CO₃²⁹⁺ as a kite: a lower bound from the local energy, built term by term

An electron moves around these fixed nuclei, with positions (x, y, z) in bohr:
  1: charge 6 at (0.196, 0, 0)
  2: charge 8 at (−0.092, 0, 0)
  3: charge 8 at (0.004, 0.096, 0)
  4: charge 8 at (0.004, −0.096, 0)
E is the ground-state energy. In atomic units, without the constant repulsion between the nuclei, H = −∇²/2 + V, where V is the sum over the nuclei of −(charge)/(distance from the nucleus). Write Δ for ∇².
A variational calculation with many Gaussians gives E ≈ −173.0 (computed). The task is to prove a lower bound without a basis set.

Terms that are alike share a coefficient, and are written as sums:
  Σ is over all the nuclei
  Σ_A is over nucleus 1
  Σ_B is over nucleus 2
  Σ_C is over nuclei 3 and 4
  Σ_K is over the pairs (2, 3) and (2, 4), 0.14 apart
  Σ_M is over the pair (3, 4), 0.19 apart
  Σ_N is over the pair (1, 2), 0.29 apart
  Σ_T is over the triple (2, 3, 4)
Inside a sum, a, b and d are the electron's distances from the first, second and third nucleus. So |∇a| = 1 and Δa = 2/a, and c = ∇a·∇b is the cosine of the angle between the directions to the two nuclei. Also r² = x² + y² + z².

The local energy of φ = exp(−S) is
  W = Hφ/φ = V + ΔS/2 − |∇S|²/2.
For any state ψ, integration by parts gives ⟨ψ|H − W|ψ⟩ = ∫|∇ψ − ψ∇φ/φ|²/2 ≥ 0, so E ≥ inf W (Barta's inequality). Here S must be finite inside the region. It may have cusps, but no kink across a surface, which would add a delta function to W. W is concave in the coefficients of S, so optimizing them is a convex problem with one constraint for each configuration, and only a few constraints are active. Adding a multiple of f to S changes W at the rate Δf/2 − ∇S·∇f. It can raise the best bound by at most its coefficient times the sum of these rates, weighted by the active constraints' Lagrange multipliers. Limits are for ε → 0⁺. Where W diverges, the constraint is that its leading coefficient is not negative, and the rates are those of that coefficient. The rates use the printed coefficients. Multipliers and optimized values are only computed. The multipliers add up to 1, apart from those where W diverges, and negligible ones are left out. “Proved” means that W ≥ the bound was verified for all configurations by interval arithmetic on boxes, with 1/r as a coordinate far away, and with each pole bounded through its coefficient. Proved bounds are rounded down, and the gaps and their percentages come from the bounds and E as printed.

Start with S = α Σ_A(a) + β Σ_B(a) + γ Σ_C(a), a product of orbitals on all the nuclei. W's poles at the nuclei must not be negative, so α ≥ 6, β ≥ 8 and γ ≥ 8. But far away all the ∇a are parallel, so |∇S|² tends to at least 900, and the best bound is only −450. S needs each cusp only near its own nucleus.

Each new term comes from a scan of simple ones, with additive constants sized from the variational calculation. Every candidate in turn is added, with all the coefficients roughly optimized, and one is picked by how close its bound comes to the computed E, with a penalty for a long formula. The other candidates shown are sampled afterwards, favouring those that gain, but leaving out any that beat it or nearly tie. Pairs of the candidates shown are tried too, though some may be skipped. A pair is kept only if it looks clearly better than those tried that include the term picked and have no tiny coefficient. The search also tries dropping a term that it added earlier, or changing any additive constant in it. These tries are reported only when they are adopted.

Round 1. About 330 candidates are tried for a term δf, including these:
  f = Σ_M(ln(a² + b²)), Δf = Σ_M(12/(a² + b²) − 4a²/(a² + b²)² − 4b²/(a² + b²)² − 8abc/(a² + b²)²).
  f = ln(0.5 Σ_A(exp(−10a)) + Σ_B(exp(−10a)) + Σ_C(exp(−10a))).
  f = x/√(0.01 + r²), Δf = 3r²x/((0.01 + r²)²√(0.01 + r²)) − 5x/((0.01 + r²)√(0.01 + r²)).
  f = Σ_N((a − b)⁴), Δf = Σ_N(8(a − b)³/a − 8(a − b)³/b + 24(1 − c)(a − b)²).
With all the coefficients optimized again:
  f | best δ | bound
  Σ_M(ln(a² + b²)) | no gain (meaning under about 1% of what is left to gain)
  ln(0.5 Σ_A(exp(−10a)) + Σ_B(exp(−10a)) + Σ_C(exp(−10a))) | −0.97 | −178
  x/√(0.01 + r²) | no gain
  Σ_N((a − b)⁴) | −100 | −223
Keep ln(0.5 Σ_A(exp(−10a)) + Σ_B(exp(−10a)) + Σ_C(exp(−10a))), so that S = α Σ_A(a) + β Σ_B(a) + γ Σ_C(a) + δ ln(0.5 Σ_A(exp(−10a)) + Σ_B(exp(−10a)) + Σ_C(exp(−10a))).
With δ = −0.97, γ = 1.7, β = 2.2 and α = 0.7, E ≥ −178.5 is proved, which leaves a gap of 5.5 to the computed E.
At the optimum, the active constraints are:
  (1) (0.009, 0, 0.078), 0.12 from nuclei 3 and 4: multiplier 0.63
  (2) (−0.137, 0, 0), 0.045 from nucleus 2: multiplier 0.2
  (3) (0.009, 0.136, 0), 0.040 from nucleus 3: multiplier 0.17

Round 2. About 280 candidates are tried for a term ηf, including these:
  f = Σ_K(ln(a + b)), Δf = Σ_K(2/(a(a + b)) + 2/(b(a + b)) − 2(1 + c)/(a + b)²).
  f = z²/(0.03 + r²)², Δf = 2/(0.03 + r²)² − 28z²/(0.03 + r²)³ + 24r²z²/(0.03 + r²)⁴.
  f = Σ_A(ln(0.1 + a)), Δf = Σ_A(2/(a(0.1 + a)) − 1/(0.1 + a)²).
  f = √(0.03 + r²), Δf = 3/√(0.03 + r²) − r²/((0.03 + r²)√(0.03 + r²)).
  f = z²/(0.01 + r²)², Δf = 2/(0.01 + r²)² − 28z²/(0.01 + r²)³ + 24r²z²/(0.01 + r²)⁴.
With all the coefficients optimized again:
  f | rates at (1), (2), (3) | weighted sum | best η | bound
  Σ_K(ln(a + b)) | −34, −69, −86 | −50 | −0.052 | −176.1
  z²/(0.03 + r²)² | −1500, 420, 420 | −790 | −0.00056 | −177.9
  Σ_A(ln(0.1 + a)) | 8.2, −30, −11 | −2.7 | −0.12 | −178.0
  √(0.03 + r²) | 3.3, −3.3, −3.2 | 0.88 | 4.0 | −176.3
  z²/(0.01 + r²)² | −11000, 1200, 1200 | −6500 | −0.000088 | −177.7
Keep Σ_K(ln(a + b)), so that S = α Σ_A(a) + β Σ_B(a) + γ Σ_C(a) + δ ln(0.5 Σ_A(exp(−10a)) + Σ_B(exp(−10a)) + Σ_C(exp(−10a))) + η Σ_K(ln(a + b)).
With η = −0.05, δ = −0.98, γ = 1.9, β = 2.48 and α = 0.7, E ≥ −176.3 is proved, which leaves a gap of 3.3.
At the optimum, the active constraints are:
  (1) (0.039, 0, 0.094), 0.14 from nuclei 3 and 4: multiplier 0.35
  (2) (0.013, 0.154, 0), 0.059 from nucleus 3: multiplier 0.33
  (3) (−0.066, 0.055, 0), 0.061 from nucleus 2: multiplier 0.32

Round 3. About 270 candidates are tried for a term ζf, including these:
  f = ln(Σ(exp(−15a))), for which, with m for the sum, ∇m = Σ((−15 exp(−15a))∇a), Δm = Σ((225 − 30/a) exp(−15a)) and Δf = Δm/m − |∇m|²/m².
  f = Σ_C(√(0.03 + a²)), Δf = Σ_C(3/√(0.03 + a²) − a²/((0.03 + a²)√(0.03 + a²))).
  f = Σ_M(ln(a² + b²)).
  f = y²/(0.03 + r²)², Δf = 2/(0.03 + r²)² − 28y²/(0.03 + r²)³ + 24r²y²/(0.03 + r²)⁴.
  f = Σ_T(1/(a + b + d)).
With all the coefficients optimized again:
  f | rates at (1), (2), (3) | weighted sum | best ζ | bound
  ln(Σ(exp(−15a))) | 73, 10, −65 | 8.1 | 0.18 | −175.5
  Σ_C(√(0.03 + a²)) | 1.6, −5.5, 7.4 | 1.1 | 0.86 | −175.3
  Σ_M(ln(a² + b²)) | −15, −93, 48 | −21 | −0.0067 | −176.0
  y²/(0.03 + r²)² | 610, −1100, −310 | −250 | −0.0018 | −175.9
  Σ_T(1/(a + b + d)) | 93, 140, −160 | 28 | 0.0044 | −176.1
Keep Σ_C(√(0.03 + a²)), so that S = α Σ_A(a) + β Σ_B(a) + γ Σ_C(a) + δ ln(0.5 Σ_A(exp(−10a)) + Σ_B(exp(−10a)) + Σ_C(exp(−10a))) + η Σ_K(ln(a + b)) + ζ Σ_C(√(0.03 + a²)).
With ζ = 0.9, η = −0.04, δ = −1.02, γ = 1.32, β = 2.17 and α = 0.54, E ≥ −175.4 is proved, which leaves a gap of 2.4.
At the optimum, the active constraints are:
  (1) (0.06, 0, 0.11), 0.16 from nuclei 3 and 4: multiplier 0.55
  (2) (−0.06, 0.056, 0), 0.064 from nucleus 2: multiplier 0.26
  (3) (−0.154, 0, 0), 0.062 from nucleus 2: multiplier 0.13
  (4) (0.003, 0.113, 0), 0.017 from nucleus 3: multiplier 0.06

Round 4. About 250 candidates are tried for a term κf, including these:
  f = Σ_M(ln(a² + b²)).
  f = ln(Σ_A(exp(−15a)) + Σ_B(exp(−15a)) + 30 Σ_C(exp(−15a))).
  f = ln(Σ_A(exp(−8a)) + 0.2 Σ_B(exp(−8a)) + Σ_C(exp(−8a))).
  f = ln(Σ_A(exp(−15a)) + Σ_B(exp(−15a)) + 1.5 Σ_C(exp(−15a))).
  f = y²/(0.03 + r²), Δf = 2/(0.03 + r²) − 14y²/(0.03 + r²)² + 8r²y²/(0.03 + r²)³.
One more from the sample is left out, because its weighted sum of rates is unreliable.
With all the coefficients optimized again:
  f | rates at (1), (2), (3), (4) | weighted sum | best κ | bound
  Σ_M(ln(a² + b²)) | −51, 62, −95, −63 | −28 | −0.0054 | −175.23
  ln(Σ_A(exp(−15a)) + Σ_B(exp(−15a)) + 30 Σ_C(exp(−15a))) | 91.1, −105, 129, −621 | 2.3 | no gain
  ln(Σ_A(exp(−8a)) + 0.2 Σ_B(exp(−8a)) + Σ_C(exp(−8a))) | 29, −43, 57, −220 | −1.0 | −0.037 | −175.32
  ln(Σ_A(exp(−15a)) + Σ_B(exp(−15a)) + 1.5 Σ_C(exp(−15a))) | 92, −64, 38, −550 | 5.9 | 0.14 | −174.80
  y²/(0.03 + r²) | 22, −2.4, 19, −70 | 9.7 | 0.010 | −175.28
Keep ln(Σ_A(exp(−15a)) + Σ_B(exp(−15a)) + 1.5 Σ_C(exp(−15a))), so that S = α Σ_A(a) + β Σ_B(a) + γ Σ_C(a) + δ ln(0.5 Σ_A(exp(−10a)) + Σ_B(exp(−10a)) + Σ_C(exp(−10a))) + η Σ_K(ln(a + b)) + ζ Σ_C(√(0.03 + a²)) + κ ln(Σ_A(exp(−15a)) + Σ_B(exp(−15a)) + 1.5 Σ_C(exp(−15a))).
With κ = 0.14, ζ = 1, η = −0.04, δ = −1.31, γ = 1.19, β = 1.64 and α = 0.3, E ≥ −174.85 is proved, which leaves a gap of 1.9.
At the optimum, the active constraints are:
  (1) (0.075, 0, 0.105), 0.16 from nuclei 1, 3 and 4: multiplier 0.54
  (2) (−0.042, 0.077, 0), 0.050 from nucleus 3: multiplier 0.28
  (3) (−0.142, 0, 0), 0.050 from nucleus 2: multiplier 0.14
  (4) (−0.01, 0.12, 0), 0.028 from nucleus 3: multiplier 0.04

Round 5. Try other constants in the term Σ_C(√(0.03 + a²)), written as Σ_C(√(k + a²)):
  k = 0.005: −175.03
  k = 0.01: −175.01
  k = 0.1: −174.46
  k = 0.2: −174.69
Keep k = 0.1, so that S = α Σ_A(a) + β Σ_B(a) + γ Σ_C(a) + δ ln(0.5 Σ_A(exp(−10a)) + Σ_B(exp(−10a)) + Σ_C(exp(−10a))) + η Σ_K(ln(a + b)) + ζ Σ_C(√(0.1 + a²)) + κ ln(Σ_A(exp(−15a)) + Σ_B(exp(−15a)) + 1.5 Σ_C(exp(−15a))).
With κ = 0.16, ζ = 1.5, η = −0.031, δ = −1.37, γ = 1.15, β = 1.38 and α = 0.2, E ≥ −174.5 is proved, which leaves a gap of 1.5.
At the optimum, the active constraints are:
  (1) (−0.052, 0.095, 0), 0.056 from nucleus 3: multiplier 0.38
  (2) (0.074, 0, 0.064), 0.13 from nuclei 3 and 4: multiplier 0.27
  (3) (0.06, 0.16, 0), 0.085 from nucleus 3: multiplier 0.17
  (4) (−0.132, 0, 0), 0.040 from nucleus 2: multiplier 0.07
  (5) (−0.03, 0, 0), 0.062 from nucleus 2: multiplier 0.06
  (6) (0.43, 0, 0), 0.23 from nucleus 1: multiplier 0.05

Round 6. About 230 candidates are tried for a term νf, including these:
  f = ln(Σ_A(exp(−15a)) + 5 Σ_B(exp(−15a)) + Σ_C(exp(−15a))).
  f = Σ_N(ln(a + b)), Δf = Σ_N(2/(a(a + b)) + 2/(b(a + b)) − 2(1 + c)/(a + b)²).
  f = Σ_C(1/(0.01 + a²)), Δf = Σ_C(8a²/(0.01 + a²)³ − 6/(0.01 + a²)²).
  f = Σ_T(ln(a + b + d)).
With all the coefficients optimized again:
  f | rates at (1), (2), (3), (4), (5), (6) | weighted sum | best ν | bound
  ln(Σ_A(exp(−15a)) + 5 Σ_B(exp(−15a)) + Σ_C(exp(−15a))) | −31, 66, 97, −140, −150, 200 | 14 | 0.018 | −174.29
  Σ_N(ln(a + b)) | −7.3, 18, −30, −18, 71, −41 | −2.1 | no gain
  Σ_C(1/(0.01 + a²)) | −6300, 3800, 5300, 5500, −5300, 770 | −360 | −0.00027 | −174.37
  Σ_T(ln(a + b + d)) | 18, −21, −54, −29, 130, −34 | −3.9 | no gain
Keep ln(Σ_A(exp(−15a)) + 5 Σ_B(exp(−15a)) + Σ_C(exp(−15a))), so that S = α Σ_A(a) + β Σ_B(a) + γ Σ_C(a) + δ ln(0.5 Σ_A(exp(−10a)) + Σ_B(exp(−10a)) + Σ_C(exp(−10a))) + η Σ_K(ln(a + b)) + ζ Σ_C(√(0.1 + a²)) + κ ln(Σ_A(exp(−15a)) + Σ_B(exp(−15a)) + 1.5 Σ_C(exp(−15a))) + ν ln(Σ_A(exp(−15a)) + 5 Σ_B(exp(−15a)) + Σ_C(exp(−15a))).
With ν = 0.02, κ = 0.22, ζ = 1.6, η = −0.024, δ = −1.53, γ = 0.95, β = 1.235 and α = 0.12, E ≥ −174.32 is proved, which leaves a gap of 1.3.
At the optimum, the active constraints with the largest multipliers are:
  (1) (−0.02, 0, 0.02), 0.075 from nucleus 2: multiplier 0.29
  (2) (0.046, 0.154, 0), 0.072 from nucleus 3: multiplier 0.24
  (3) (−0.049, 0.116, 0), 0.057 from nucleus 3: multiplier 0.21
  (4) (0.13, 0, 0.08), 0.10 from nucleus 1: multiplier 0.1

Round 7. About 220 candidates are tried for a term τf, including these:
  f = Σ_T(1/(a + b + d)).
  f = ln(2 Σ_A(exp(−8a)) + Σ_B(exp(−8a)) + Σ_C(exp(−8a))).
  f = ln(0.1 Σ_A(exp(−15a)) + Σ_B(exp(−15a)) + Σ_C(exp(−15a))).
  f = Σ_T(abd/(a + b + d)³).
With all the coefficients optimized again:
  f | best τ | bound
  Σ_T(1/(a + b + d)) | −0.0038 | −174.24
  ln(2 Σ_A(exp(−8a)) + Σ_B(exp(−8a)) + Σ_C(exp(−8a))) | no gain
  ln(0.1 Σ_A(exp(−15a)) + Σ_B(exp(−15a)) + Σ_C(exp(−15a))) | no gain
  Σ_T(abd/(a + b + d)³) | −0.21 | −173.95
Keep Σ_T(abd/(a + b + d)³), so that S = α Σ_A(a) + β Σ_B(a) + γ Σ_C(a) + δ ln(0.5 Σ_A(exp(−10a)) + Σ_B(exp(−10a)) + Σ_C(exp(−10a))) + η Σ_K(ln(a + b)) + ζ Σ_C(√(0.1 + a²)) + κ ln(Σ_A(exp(−15a)) + Σ_B(exp(−15a)) + 1.5 Σ_C(exp(−15a))) + ν ln(Σ_A(exp(−15a)) + 5 Σ_B(exp(−15a)) + Σ_C(exp(−15a))) + τ Σ_T(abd/(a + b + d)³).
With τ = −0.2, ν = 0.03, κ = 0.204, ζ = 1.6, η = −0.024, δ = −1.513, γ = 0.914, β = 1.335 and α = 0.15, E ≥ −174 is proved, which leaves a gap of 1.0.

In all, S = 0.15 Σ_A(a) + 1.335 Σ_B(a) + 0.914 Σ_C(a) − 1.513 ln(0.5 Σ_A(exp(−10a)) + Σ_B(exp(−10a)) + Σ_C(exp(−10a))) − 0.024 Σ_K(ln(a + b)) + 1.6 Σ_C(√(0.1 + a²)) + 0.204 ln(Σ_A(exp(−15a)) + Σ_B(exp(−15a)) + 1.5 Σ_C(exp(−15a))) + 0.03 ln(Σ_A(exp(−15a)) + 5 Σ_B(exp(−15a)) + Σ_C(exp(−15a))) − 0.2 Σ_T(abd/(a + b + d)³)
gives E ≥ −174. The gap is 0.58% of the binding energy, −E.